Two qubits with XY exchange, and two modes with transverse coupling

With Pauli matrices X, Y, Z and untruncated oscillators a and b, in units of a's quantum,
H = Z₁ + Z₂ − 0.25(X₁X₂ + Y₁Y₂) + a†a + 0.5b†b + 0.5(X₁ + X₂)(a + a†) + 0.6(X₁ − X₂)(b + b†).
Bound the ground energy E from below, by sums of squares and by constraints on the ground state's moments.

Bounds are rounded outwards (lower ones down, upper ones up). Gaps and percentages come from the printed numbers, unless stated otherwise.

H is real and commutes with Z₁Z₂(−1)^(a†a + b†b) and the relabelling (2 → 1, 1 → 2, b → −b). A Ritz state with up to 25 quanta gives E ≤ −3.054835, which is S ≈ 1.05 below the uncoupled level at −2.000. Dropping the squares A†A with A = 0.5(X₁ + X₂) + a and 0.5A†A with A = 1.2(X₁ − X₂) + b leaves −1.94 + Z₁ + Z₂ + 0.69X₁X₂ − 0.25Y₁Y₂, so E ≥ −4.1499, a gap of 1.0 S.

Any other squares A†A may be dropped too, if what remains acts on the qubits alone. Letting A combine a, a†, b, b† and qubit operators of the same symmetry gives −3.2018, closing 87% of that gap. Further terms in A, the best pair first, with the runners-up in brackets:
X₁X₂b and X₁X₂b†: −3.1081, 95% closed (in their place, the pair with Z₁Z₂b would reach about −3.1497 and that with Y₁Y₂b −3.1599).
Y₁Y₂a and Y₁Y₂a†: −3.0977, 96% closed (in their place, the pair with X₁X₂a would reach about −3.0982 and that with Z₁Z₂a −3.1016).
Y₁Y₂b and Y₁Y₂b†: −3.0939, 96% closed (in their place, the pair with Z₁Z₂b would reach about −3.0939 and that with X₁X₂a −3.0969).
(Z₁b − Z₂b) and (Z₁b† − Z₂b†): −3.0878, 97% closed (in their place, the pair with (i(X₁Y₂b − Y₁X₂b)) would reach about −3.0878 and that with Z₁Z₂b −3.0889).
(i(X₁Y₂b − Y₁X₂b)) and (i(X₁Y₂b† − Y₁X₂b†)): −3.0826, 97% closed (in their place, the pair with Z₁Z₂b would reach about −3.0828 and that with X₁X₂a −3.0862).

Pruned and rounded, such a certificate is H = R + Σ Qᵢⱼvᵢ†vⱼ, with Q positive semidefinite and given by its lower triangle:
v = (X₁ + X₂, i(Y₁ + Y₂), a, a†),
Q = [0.478; −0.139, 0.055; 0.423, −0.033, 0.979; 0.077, −0.033, 0, 0.021].
v = (X₁ − X₂, i(Y₁ − Y₂), b, b†, X₁X₂b, X₁X₂b†),
Q = [0.727; −0.361, 0.18; 0.3, −0.149, 0.125; 0.3, −0.149, 0.124, 0.125; −0.3, 0.149, −0.124, −0.124, 0.125; 0.3, −0.149, 0.124, 0.124, −0.124, 0.125].
Expanding reproduces H's terms with oscillators, here up to adjoints and relabelling:
X₁a: 0.423 + 0.077 = 0.5
X₁b: 0.3 + 0.3 + 0.3 − 0.3 = 0.6
a†a: 0.979 + 0.021 = 1
b†b: 0.125 + 0.125 + 0.125 + 0.125 = 0.5
iY₁a: 0.033 − 0.033 = 0
iY₁b: 0.149 − 0.149 = 0
X₁Z₂b: 0.149 − 0.149 = 0
b²: 0.124 − 0.124 = 0
X₁X₂b²: 0.124 − 0.124 = 0
X₁X₂b†b: −2·0.124 + 2·0.124 = 0
What remains is R = −3.151, so E ≥ −3.151. This short version closes 91% of the first gap.

Allowing every A that is linear in the oscillators is the same as minimizing ⟨H⟩ over moments of degree 2 with all ⟨A†A⟩ ≥ 0, and gives −3.0754. An eigenstate also has ⟨[H, O]⟩ = 0, which that optimum violates. Of the most violated cases, these four gain most, with shares from unrounded bounds:
[H, X₁Z₂b] = −0.6Z₂ + 0.6iX₁Y₂ + 0.5iY₂b − 0.5X₁Z₂b + 2iY₁Z₂b − i(X₁Y₂ab + X₁Y₂a†b) + 1.2i(X₁Y₂b² + X₁Y₂b†b) has the mean −0.37. Imposed alone, it closes 44% of what is left.
[H, X₁X₂b²] = 1.2(X₁b − X₂b) − X₁X₂b² + 2i(X₁Y₂b² + Y₁X₂b²) has the mean −0.83. Imposed alone, it closes 26% of what is left.
[H, iY₁b] = −0.6Z₁ + 0.6iY₁X₂ + 2X₁b − 0.5iY₁b + 0.5Z₁X₂b − Z₁ab − Z₁a†b − 1.2(Z₁b² + Z₁b†b) has the mean 0.37. Imposed alone, it closes 11% of what is left.
[H, X₁X₂a²] = −X₁a − X₂a − 2X₁X₂a² + 2i(X₁Y₂a² + Y₁X₂a²) has the mean −0.071. Imposed alone, it closes 1.9% of what is left.
A ground state has ⟨O†[H, O]⟩ ≥ 0 as well, since O cannot lower its energy. The cases that limit the fourth moments are
O = a²: ⟨X₁a†²a + X₂a†²a + 2a†²a²⟩ ≤ 0.
O = ab: ⟨0.6(X₁a†b†a − X₂a†b†a) + 0.5(X₁a†b†b + X₂a†b†b) + 1.5a†b†ab⟩ ≤ 0.
O = b²: ⟨1.2(X₁b†²b − X₂b†²b) + b†²b²⟩ ≤ 0.

In the table O runs over the products whose commutator fits the degree, and ⟨Oᵢ†[H, Oⱼ]⟩ is a positive matrix.
constraints | moments | lower bound | gap/S | time
degree 2: squares | 38 | −3.0754 | 0.020 | 10 ms
and [H, O] | 38 | −3.0588 | 0.0038 | 10 ms
and O†[H, O] | 38 | −3.0588 | 0.0038 | 30 ms
degree 4: squares alone | 157 | −3.0754 | 0.020 | 0.1 s
and O†[H, O] for O = a², ab, b² | 157 | −3.0616 | 0.0064 | 90 ms
and [H, O] | 157 | −3.0564 | 0.0015 | 90 ms
and O†[H, O] | 157 | −3.054869 | 3.2e-5 | 0.5 s
Squares of degree 4 alone gain nothing, as their quartic terms cannot cancel. The solver's residuals are bounded with the ground state's ‖aᵏψ‖ ≤ 1 and ‖bᵏψ‖ ≤ 2.4ᵏ, which follow from taking those powers for O. Maximizing ⟨H⟩ under the last row's constraints gives E ≤ −3.0533 with no trial state.

With ⟨H⟩ held below the Ritz bound, the sixth row encloses these moments of the equal mixture of ground states:
moment | first row's optimum (uncertified) | proved
⟨Z₁⟩ | −0.430 | [−0.44, −0.41]
⟨X₁X₂⟩ | −0.818 | [−0.82, −0.79]
⟨Y₁Y₂⟩ | 0.072 | [0.036, 0.039]
⟨X₁a⟩ | −0.020 | [−0.025, −0.020]
⟨X₁b⟩ | −1.931 | [−1.96, −1.90]
⟨a²⟩ | 0.020 | [0.020, 0.025]
⟨a†a⟩ | 0.006 | [0.004, 0.009]
⟨b†b⟩ | 4.538 | [4.46, 4.65]